The ground-state spin of Ni₉ as a gyroelongated square pyramid

All 9 sites are Ni²⁺ (s = 1). H = Σ J Sᵢ·Sⱼ over 20 bonds (model values, cm⁻¹):
J = 4 on the path 1–2–…–8, 1–4, 1–5, 1–6, 1–9, 2–6, 2–7, 2–9, 3–7, 3–8, 3–9, 4–8, 4–9, 5–8
Without diagonalizing, which total spin from 0 to 9 has the least energy E(S)? M is the total Sᶻ.

Bounds are rounded outwards (lower ones down, upper ones up) unless marked “about”. Differences and the percentage come from the printed bounds.

Lieb–Mattis fails on the loop 1–2–6–1, with its 3 antiferromagnetic bonds. A best collinear state turns 2, 4, 5, 7 down and frustrates 1–6, 1–9, 2–7, 3–8, 3–9, 4–5, for an energy −80 + 2×24 = −32 and |M| = 1.

S(A) sums the spins on the sites A, and a ⊗ b → c gives the sizes of two spins and of their sum. In a coupled state Sᵢ acts as gᵢS(A) (projection theorem), with g = 1 at first. Joining A to B adds the energy K times the product S(A)·S(B), where K = Σ J gᵢgⱼ over the bonds between them:
  Align S(1,3) to 2: g = 1/2.
  Align S(2,4) to 2: g = 1/2.
  Align S(5,7) to 2: g = 1/2.
  Align S(6,8) to 2: g = 1/2.
  S(5,7) with S(6,8), 2 ⊗ 2 → 0: product (0 − 6 − 6)/2 = −6, K = 4×4×(1/2)×(1/2) = 4, energy −24.
  S(2,4) with S₉, 2 ⊗ 1 → 2: product (6 − 6 − 2)/2 = −1, K = 2×4×(1/2) = 4, energy −4; g scales by (6 − 1)/6 = 5/6 and 1/6.
  S(1,3) with S(2,4,9), 2 ⊗ 2 → 0: product (0 − 6 − 6)/2 = −6, K = 4×4×(5/12)×(1/2) + 2×4×(1/6)×(1/2) = 4, energy −24.
So min E ≤ −2×24 − 4 = −52, with S = 0. A matrix-product state certifies E(0) ≤ −53.131. Any sector with a lower bound above that is out.

Split H − 16M into solvable pieces, whose minima add up to a lower bound. M′ is a piece's own M:
  S(1,2,6)² − 2M′ is least at spin 0: 0 − 2×0 = 0; likewise S(1,4,5)², S(2,3,7)² and S(3,4,8)²
  S(1,2,9)² − 4M′ is least at spin 1: 2 − 4×1 = −2; likewise S(1,4,9)², S(2,3,9)² and S(3,4,9)²
  S(1,5,6)² − 4M′ is least at spin 1: 2 − 4×1 = −2; likewise S(2,6,7)², S(3,7,8)² and S(4,5,8)²
  2 S(5,7)·S(6,8) − 6M′ is least at 2 ⊗ 2 → 2: 2×(−3) − 6×2 = −18
Bonds in several pieces get their full J: 2×2 = 4 on 1–2, 1–5, 1–9, 5–6 (and bonds equivalent by symmetry). The pieces' fields total 3×4 + 2×2 = 16 on 1, 2, 3, 4; 6 + 2×4 + 2 = 16 on 5, 6, 7, 8; 4×4 = 16 on 9. Subtract the squares' s(s+1) terms, 72. The sum is −4×2 − 4×2 − 18 − 72 = −106, so at M = S, E(S) ≥ −106 + 16S. That reaches −53.131 at S ≈ 3.30, and excludes S ≥ 4.

A moment bound minimizes ⟨H⟩ requiring only ⟨O†O⟩ ≥ 0 for spin polynomials O of a given degree (at degree 3, scalars and vectors on connected sites), and that S² acts as S(S+1) in the moments used. Optimality adds two facts about a sector's lowest state: ⟨[H, Sᵢ·Sⱼ×Sₖ]⟩ = 0, and ⟨[O, [H, O]]⟩ ≥ 0 for O = Σ c Sᵢ·Sⱼ. Certified bounds on E(S) (costs are for S = 0), with a dash where one wasn't run:
S | multiplets | degree 1 (8 moments, <0.1 s) ≥ | degree 2 (113, 0.1 s) ≥ | + optimality (113, 0.2 s) ≥ | + degree 3 (864, 2 s) ≥ | trial ≤
0 | 232 | −69.001 | −54.563 | −54.280 | −53.324 | −53.131
1 | 603 | −68.001 | −52.340 | −51.975 | −51.215 | −50.845
2 | 750 | −63.465 | −46.968 | – | – | –
3 | 672 | −55.899 | −38.513 | – | – | –
The spins not listed are already excluded.

Degree 1 removes none; degree 2 removes S = 1, 2 and 3. E(0) is enclosed to 0.193 cm⁻¹ (0.36% of 53.131). So the ground state has S = 0, and not the collinear 1. The lowest level of another spin lies between −51.215 + 53.131 = 1.916 and −50.845 + 53.324 = 2.479 cm⁻¹ higher. In H − hM, no higher spin crosses before h = 1.916 cm⁻¹, about 2.1 T at g = 2 (0.9337 cm⁻¹ per tesla).

Uncertified, symmetrized ⟨Sᵢ·Sⱼ⟩ at S = 0 in the last relaxation (trial state in brackets), for one bond of each symmetry class: −1.11 (−1.20) on 1–2, −0.13 (−0.09) on 1–5, −0.54 (−0.50) on 1–9, −1.41 (−1.45) on 5–6.